Ground-space overlaps and the gap of an anisotropic spin-½ ladder with an exact ground state

On an infinite chain with the rung singlet |s⟩ and the rung triplets |+⟩, |0⟩, |−⟩, Ω has amplitudes ⋯A(s₁)A(s₂)⋯, where
A(s) = [[2,0], [0,2]]
A(+) = [[0,8], [0,0]]
A(0) = [[1,0], [0,−1]]
A(−) = [[0,0], [−1,0]]
In H = Σhᵢ, each h projects 2 adjacent sites on the kernel of their density matrix in Ω. Bound the bulk gap Δ.

All bounds are rounded outwards (lower ones down, upper ones up). Percentages come from the printed bounds.

The entries of A(s₁)A(s₂) give the 2-site states that occur in Ω:
(1,1): 4|ss⟩ + 2|s0⟩ − 8|+−⟩ + 2|0s⟩ + |00⟩
(1,2): 16|s+⟩ + 16|+s⟩ − 8|+0⟩ + 8|0+⟩
(2,1): −2|s−⟩ + |0−⟩ − 2|−s⟩ − |−0⟩
(2,2): 4|ss⟩ − 2|s0⟩ − 2|0s⟩ + |00⟩ − 8|−+⟩
They span 4 of 16 dimensions. Products of length 1 span all 2×2 matrices and 2 sites have exactly 4 zero-energy states. So on any longer stretch those differ only by their end indices, and Ω is the infinite chain's only one.

Lower bounds. Let εₘ be the least nonzero level of m consecutive terms with open ends. Terms more than 1 apart commute, so their products are ≥ 0, and ‖h‖ ≤ 1. Squaring the block and adding its translates, as Knabe did, then gives Δ ≥ (mεₘ − 1)/(m − 1). Gosset and Mozgunov's weights j(m + 1 − j) on the terms give (35/32)(ε₅ − 1/7) at m = 5. A semidefinite program also finds a γ for which H² − γH splits into positive m-term pieces and positive distant products, so Δ ≥ γ.
m | largest matrix | εₘ ≥ | Knabe | Gosset–Mozgunov | unknowns in the program | γ | seconds
2 | 20 | 7/10 | 2/5 | 2/5 | 24 | 0.473 | 0.05
3 | 70 | 0.6414 | 0.4621 | 0.474 | 425 | 0.538 | 0.3
4 | 252 | 0.6108 | 0.481 | 0.489 | – | not run | 0.09
5 | 924 | 0.5942 | 0.492 | 0.493 | – | not run | 2

The transfer map E(X) = ΣA(s)XA(s)ᵀ is [[5,64], [1,5]] on X₁₁,X₂₂ and 3 on X₁₂ (likewise transposed). From (x + 3)(x − 3)²(x − 13) = 0 its top eigenvalue is λ = 13, with left eigenvector L = diag(1, 8) and right R = diag(8, 1). The next in modulus is 3, so the correlation length is 0.682.

Inner products of n-site ground states are entries of Eⁿ, here block by block:
E²: [[89,640], [10,89]]; 9
E³: [[1085,8896], [139,1085]]; 27
They fix δ = ‖G_XY G_YZ − G_XYZ‖, where G projects on the zero-energy states of adjacent stretches X, Y, Z. Following Fannes, Nachtergaele and Werner, cover the chain by blocks XY of m terms, s = |X| = |Z| sites apart. Each is at least εₘ(1 − G), and those projectors add up to an operator with gap at least 1 − 2δ. Averaging over the s placements gives Δ ≥ (s/m)εₘ(1 − 2δ):
2+1+2 sites: δ ≤ 0.26, Δ ≥ (2/2)·7/10·0.48 ≥ 0.336
2+2+2 sites: δ ≤ 0.0582, Δ ≥ (2/3)·0.6414·0.8836 ≥ 0.377
3+2+3 sites: δ ≤ 0.0539, Δ ≥ (3/4)·0.6108·0.8922 ≥ 0.408
3+3+3 sites: δ ≤ 0.0125, Δ ≥ (3/5)·0.5942·0.975 ≥ 0.347
Nachtergaele's martingale method instead sorts an excitation by the leftmost site Z at which it leaves the ground space. If YZ has n sites and m terms, X is infinite and δ√n < 1, then Δ ≥ εₘ(1 − δ√n)²/m:
∞+2+1 sites: δ ≤ 0.0588, δ√3 ≤ 0.102, Δ ≥ 7/10·0.898²/2 ≥ 0.282
∞+3+1 sites: δ ≤ 0.0137, δ√4 ≤ 0.028, Δ ≥ 0.6414·0.972²/3 ≥ 0.201
∞+4+1 sites: δ ≤ 0.00315, δ√5 ≤ 0.008, Δ ≥ 0.6108·0.992²/4 ≥ 0.150
∞+5+1 sites: δ ≤ 0.000727, δ√6 ≤ 0.002, Δ ≥ 0.5942·0.998²/5 ≥ 0.118

One site has density matrix [[4,0,0,0], [0,4,0,0], [0,0,1,0], [0,0,0,4]]/13. A single mode Σₓe^(ikx)(Oₓ − ⟨O⟩)Ω is orthogonal to Ω, so Δ is at most its energy f/S, where f and S are the Fourier sums over all x of ⟨O₀†HOₓ⟩ and of the connected Cₓ = ⟨O₀†Oₓ⟩. Leaving out each O that repeats a bound:
O | ⟨O⟩ | C₀, C₁, C₂ | f | k | S | Δ ≤
Sᶻ | 0 | 8/13, −64/169, 192/2197 | 0.444 − 0.444 cos k | π | 8/5 | 0.555
|s⟩⟨s| | 4/13 | 36/169, 0, 0 | 16452/41405 − (1188/41405) cos k | 0 | 36/169 | 424/245
|s⟩⟨+| | 0 | 4/13, 16/169, 48/2197 | 0.3973 + 0.1323 cos k | 0 | 36/65 | 0.957
|s⟩⟨0| | 0 | 1/13, 4/169, −12/2197 | 0.0993 + 0.0686 cos k | 2π/3 | 111/1807 | 1.06
|+⟩⟨+| | 4/13 | 36/169, −16/169, 48/2197 | 0.222 − (20/169) cos k | π | 388/845 | 0.742
|+⟩⟨−| | 0 | 4/13, 0, 0 | 484/845 − (36/845) cos k | 0 | 4/13 | 112/65
|0⟩⟨s| | 0 | 4/13, 4/169, −12/2197 | 0.558 + (16/245) cos k | π/2 | 368/1157 | 1.76
|0⟩⟨0| | 1/13 | 12/169, 0, 0 | 444/3185 − (108/41405) cos k | 0 | 12/169 | 472/245
Optimizing a plane wave of one tensor that replaces the A's on 1, 2, 3, 4 sites (12, 48, 192, 768 parameters, 4 s) gives Δ ≤ 4594/8281, 0.550, 0.550, 0.550 at k = 0.

So 0.538 ≤ Δ ≤ 0.550, a width of 2.2% of the upper bound. Overlapping blocks reach 74% of the upper bound, and the martingale method 51%.